A sum of squares for three coupled anharmonic coordinates

(a) A particle in three dimensions has H = −∇² + V with V = 4x²y² + 9y⁴ + 9z⁴ + x²/4 + yz/4 + z²/2 (ħ²/2m = 1). E₀ is its lowest energy. Enclose E₀ between a sum of squares and a Gaussian.
(b) As in (a), with V = 4x²y² + 9y⁴ + 9z⁴ + x²/4 + 4yz + z²/2.
(c) As in (a), with V = 4x²y² + 9y⁴ + 9z⁴ + x²/4 + 9yz + z²/2.

Bounds are rounded outwards (lower ones down, upper ones up). Gaps and percentages come from the rounded numbers as printed.

(a) For any real vector field W, H = ΣAᵢ†Aᵢ + U with Aᵢ = ∂ᵢ + Wᵢ and U = V + div W − |W|². So E₀ ≥ min U.

W = (x/2, y/2, z/2) has div W = 3/2 and |W|² = x²/4 + y²/4 + z²/4, so
  U = 4x²y² + 9y⁴ + 9z⁴ − y²/4 + yz/4 + z²/4 + 3/2
    = 9(y² − z²/18 − 1/72)² + (323/36)(z² + 1/76)² + 4x²y² + (yz + 1/8)² + 1801/1216
and E₀ ≥ 1801/1216 > 1.48.

W = (x/2, 2y, 2z) has div W = 9/2 and |W|² = x²/4 + 4y² + 4z², so
  U = 4x²y² + 9y⁴ + 9z⁴ − 4y² + yz/4 − 7z²/2 + 9/2
    = 9(y² − z²/36 − 2/9)² + (1295/144)(z² − 8/35)² + 4x²y² + (1/2)(yz + 1/4)² + z²/2 + 3981/1120
and E₀ ≥ 3981/1120 > 3.55.

W = (x/2, 2y, 13z/6) has div W = 14/3 and |W|² = x²/4 + 4y² + 169z²/36, so
  U = 4x²y² + 9y⁴ + 9z⁴ − 4y² + yz/4 − 151z²/36 + 14/3
    = 9(y² − z²/36 − 2/9)² + (1295/144)(z² − 62/259)² + 4x²y² + (1/2)(yz + 1/4)² + 91391/24864
and E₀ ≥ 91391/24864 > 3.67.

Upper bound. Let ψ² be Gaussian with covariance C = [[α, 0, 0], [0, β, κ], [0, κ, δ]] and mean 0, so that its kinetic energy is tr C⁻¹/4. Here ⟨V⟩ = 4αβ + 27β² + 27δ² + α/4 + κ/4 + δ/2. With α = 1/2, β = 1/6, δ = 1/6 and κ = 0, E₀ ≤ (1/2 + 3/2 + 3/2) + (1/3 + 3/4 + 3/4 + 1/8 + 1/12) = 133/24 < 5.55.

So 3.67 ≤ E₀ ≤ 5.55, a gap of 35% of the zero-point energy (5.44). Numerically (uncertified) E₀ ≈ 5.435. On the same scale the lower bounds 1.48, 3.55 and 3.67 miss it by 73%, 35% and 32%, and the upper by 2.1%.

(b) W = (x/2, y/2, z/2) has div W = 3/2 and |W|² = x²/4 + y²/4 + z²/4, so
  U = 4x²y² + 9y⁴ + 9z⁴ − y²/4 + 4yz + z²/4 + 3/2
    = 9(y² − 1/8)² + 9(z² − 7/72)² + 4x²y² + 2(y + z)² + 367/288
and E₀ ≥ 367/288 > 1.27.

W = (x/2, 2y, 2z) has div W = 9/2 and |W|² = x²/4 + 4y² + 4z², so
  U = 4x²y² + 9y⁴ + 9z⁴ − 4y² + 4yz − 7z²/2 + 9/2
    = 9(y² − z²/18 − 1/3)² + (323/36)(z² − 105/323)² + 4x²y² + y²z² + 2(y + z)² + 3297/1292
and E₀ ≥ 3297/1292 > 2.55.

W = (x/2, 2y + z/2, y/2 + 2z) has div W = 9/2 and |W|² = x²/4 + 17y²/4 + 4yz + 17z²/4, so
  U = 4x²y² + 9y⁴ + 9z⁴ − 17y²/4 − 15z²/4 + 9/2
    = 9(y² − 17/72)² + 9(z² − 5/24)² + 4x²y² + 1039/288
and E₀ ≥ 1039/288 > 3.60.

Upper bound. Here ⟨V⟩ = 4αβ + 27β² + 27δ² + α/4 + 4κ + δ/2. With α = 1/2, β = 1/6, δ = 1/6 and κ = 0, E₀ ≤ (1/2 + 3/2 + 3/2) + (1/3 + 3/4 + 3/4 + 1/8 + 1/12) = 133/24 < 5.55.

So 3.60 ≤ E₀ ≤ 5.55, a gap of 35% of the zero-point energy (5.57). Numerically (uncertified) E₀ ≈ 5.398. On the same scale the lower bounds 1.27, 2.55 and 3.60 miss it by 74%, 51% and 32%, and the upper by 2.7%.

(c) W = (x/2, y/2, z/2) has div W = 3/2 and |W|² = x²/4 + y²/4 + z²/4, so
  U = 4x²y² + 9y⁴ + 9z⁴ − y²/4 + 9yz + z²/4 + 3/2
    = 9(y² − z²/9 − 17/72)² + (80/9)(z² − 19/80)² + 4x²y² + 2(yz + 1/4)² + 4(y + z)² + 119/320
and E₀ ≥ 119/320 > 0.37.

W = (x/2, 3y/2, 3z/2) has div W = 7/2 and |W|² = x²/4 + 9y²/4 + 9z²/4, so
  U = 4x²y² + 9y⁴ + 9z⁴ − 9y²/4 + 9yz − 7z²/4 + 7/2
    = 9(y² − z²/9 − 25/72)² + (80/9)(z² − 29/80)² + 4x²y² + 2(yz + 1/4)² + 4(y + z)² + 359/320
and E₀ ≥ 359/320 > 1.12.

W = (x/2, 2y + z, y + 2z) has div W = 9/2 and |W|² = x²/4 + 5y² + 8yz + 5z², so
  U = 4x²y² + 9y⁴ + 9z⁴ − 5y² + yz − 9z²/2 + 9/2
    = 9(y² − 11/36)² + 9(z² − 5/18)² + 4x²y² + (1/2)(y + z)² + 427/144
and E₀ ≥ 427/144 > 2.96.

Upper bound. Here ⟨V⟩ = 4αβ + 27β² + 27δ² + α/4 + 9κ + δ/2. With α = 2/3, β = 1/6, δ = 1/6 and κ = −1/30, E₀ ≤ (3/8 + 25/16 + 25/16) + (4/9 + 3/4 + 3/4 + 1/6 − 3/10 + 1/12) = 971/180 < 5.40.

So 2.96 ≤ E₀ ≤ 5.40, a gap of 39% of the zero-point energy (6.25). Numerically (uncertified) E₀ ≈ 5.242. On the same scale the lower bounds 0.37, 1.12 and 2.96 miss it by 78%, 66% and 37%, and the upper by 2.5%.